Temple's bound with a proved gap for a C₇H₅ radical with one triangle and one pentagon in the Hubbard model

The molecule is C₇H₅, with the SMILES [CH2]C1=C2C=C2C=C1. Its seven carbons, numbered in that order, have one π orbital each, and the eight bonds are 1–2–…–7, 2–7 and 3–5. The Hamiltonian is H = −t Σ hᵢⱼ + U Σ nᵢ↑nᵢ↓, where hᵢⱼ = Σσ (c†ᵢσ cⱼσ + h.c.) hops along a bond. Here t = 1 and U = 1, so energies are in units of t.

With seven π electrons and total spin 1/2, this finite lattice model has 784 multiplets, with energies E₀ ≤ E₁ ≤ …. We bound E₀ from both sides, using only products of the Hamiltonian with vectors.

Bounds are rounded outwards: lower ones (including Temple's ρ) down, and upper ones (the mean energies) up. Differences and percentages come from the printed numbers.

Temple's inequality says that a state with mean energy m and variance σ² gives E₀ ≥ m − σ²/(ρ − m), provided that m < ρ ≤ E₁. It follows from ⟨(H − E₀)(H − ρ)⟩ ≥ 0. A Ritz value for E₁ is an upper bound, so it can't serve as ρ. But the repulsion is positive, so no level Eⱼ falls as U grows, and at U = 0 all are known. The Hückel levels are −2.4877, −1.3236, −0.8851, 0.2500, 0.8574, 1.6567 and 1.9323. Listing their occupations from the lowest up, the free doublets begin:

level | occupations | energy
E₀ | 2221 | −9.1428
E₁ | 22201 | −8.5354
E₂ | 2212 | −8.0077
E₃ | 222001 | −7.7361
E₄ | 2122 | −7.5692
E₅ | 2220001 | −7.4605
E₆–E₇ | 22111 | −7.4003
E₈–E₉ | 21211 | −6.9618

The free E₁ gives ρ = −8.536, but at U = 1 the best trial state has m = −7.545084, which is above it. So start from E₈ ≥ −6.962 and raise U in steps, with the start and the steps planned from the numerical low spectrum up to the final U. Eⱼ ≥ x means that at most j levels lie below x, so finding i of them in a window under x leaves at most j − i below the window, there and at all larger U. Residuals verify each value to 10⁻⁴ (0.01 s in all, without the planning).

U | known | eigenvalues found below that | conclusion
0.25 | E₈ ≥ −6.962 | −6.9695, −6.9969, −7.0279, −7.1216 | E₄ ≥ −7.122
0.35 | E₄ ≥ −7.122 | −7.1314 | E₃ ≥ −7.132
0.5 | E₃ ≥ −7.132 | −7.1362 | E₂ ≥ −7.137
0.85 | E₂ ≥ −7.137 | −7.1716 | E₁ ≥ −7.172

So ρ = −7.172 is valid at U = 1, whereas such a chain from E₄ or E₅ is estimated to end near −7.79. The trial states are Lanczos vectors grown from the free ground doublet, which has Σ⟨nᵢ↑nᵢ↓⟩ = 0.262 + 0.295 + 0.196 + 0.123 + 0.204 + 0.343 + 0.286 = 1.709, and so m ≈ −9.1428 + 1×1.709. The tridiagonal matrix begins with −7.43, −1.78, −1.44, 1.01, 1.02 on its diagonal and 0.73, 2.02, 3.30, 4.21 beside it. Lehmann's bound is Temple's for the vector of the same Krylov space that makes it highest. Widths are shares of the 0.112 that m gains in all.

Lanczos steps | m ≥ E₀ | σ² | ρ − m | Temple | width | Lehmann | width
0 | −7.433 | 0.534 | 0.261 | −9.48 | 1828% | −9.48 | 1828%
1 | −7.526 | 0.0648 | 0.354 | −7.71 | 164% | −7.69 | 146%
2 | −7.5384 | 0.0241 | 0.3664 | −7.605 | 59% | −7.584 | 41%
3 | −7.5421 | 0.00997 | 0.3701 | −7.570 | 25% | −7.559 | 15%
4 | −7.5438 | 0.00439 | 0.3718 | −7.556 | 11% | −7.5505 | 6.0%
6 | −7.5448 | 0.000849 | 0.3728 | −7.5471 | 2.1% | −7.5461 | 1.2%
8 | −7.545003 | 0.000197 | 0.373003 | −7.54554 | 0.48% | −7.54526 | 0.23%
10 | −7.545058 | 0.000070 | 0.373058 | −7.54525 | 0.17% | −7.545127 | 0.062%
12 | −7.545077 | 0.0000254 | 0.373077 | −7.545146 | 0.062% | −7.545099 | 0.020%
15 | −7.545084 | 0.0000014 | 0.373084 | −7.545088 | 0.0036% | −7.545087 | 0.0027%

Taking E₀ ≈ −7.545084, after one step the upper bound is off by 0.019 and Temple's by 0.16. The inequality allows the admixed states to sit at ρ, 0.373 above E₀, while their typical excitation energy σ²/(m − E₀) is 0.0648/0.019 ≈ 3.4. The numerical E₁ ≈ −6.951 in place of ρ would narrow Temple's last bracket by a factor of 1.59. Temple's last bound is −7.545088, and Lehmann's best gives −7.545087 ≤ E₀ ≤ −7.545084. This doublet is nondegenerate, with the next at least 0.373084 higher.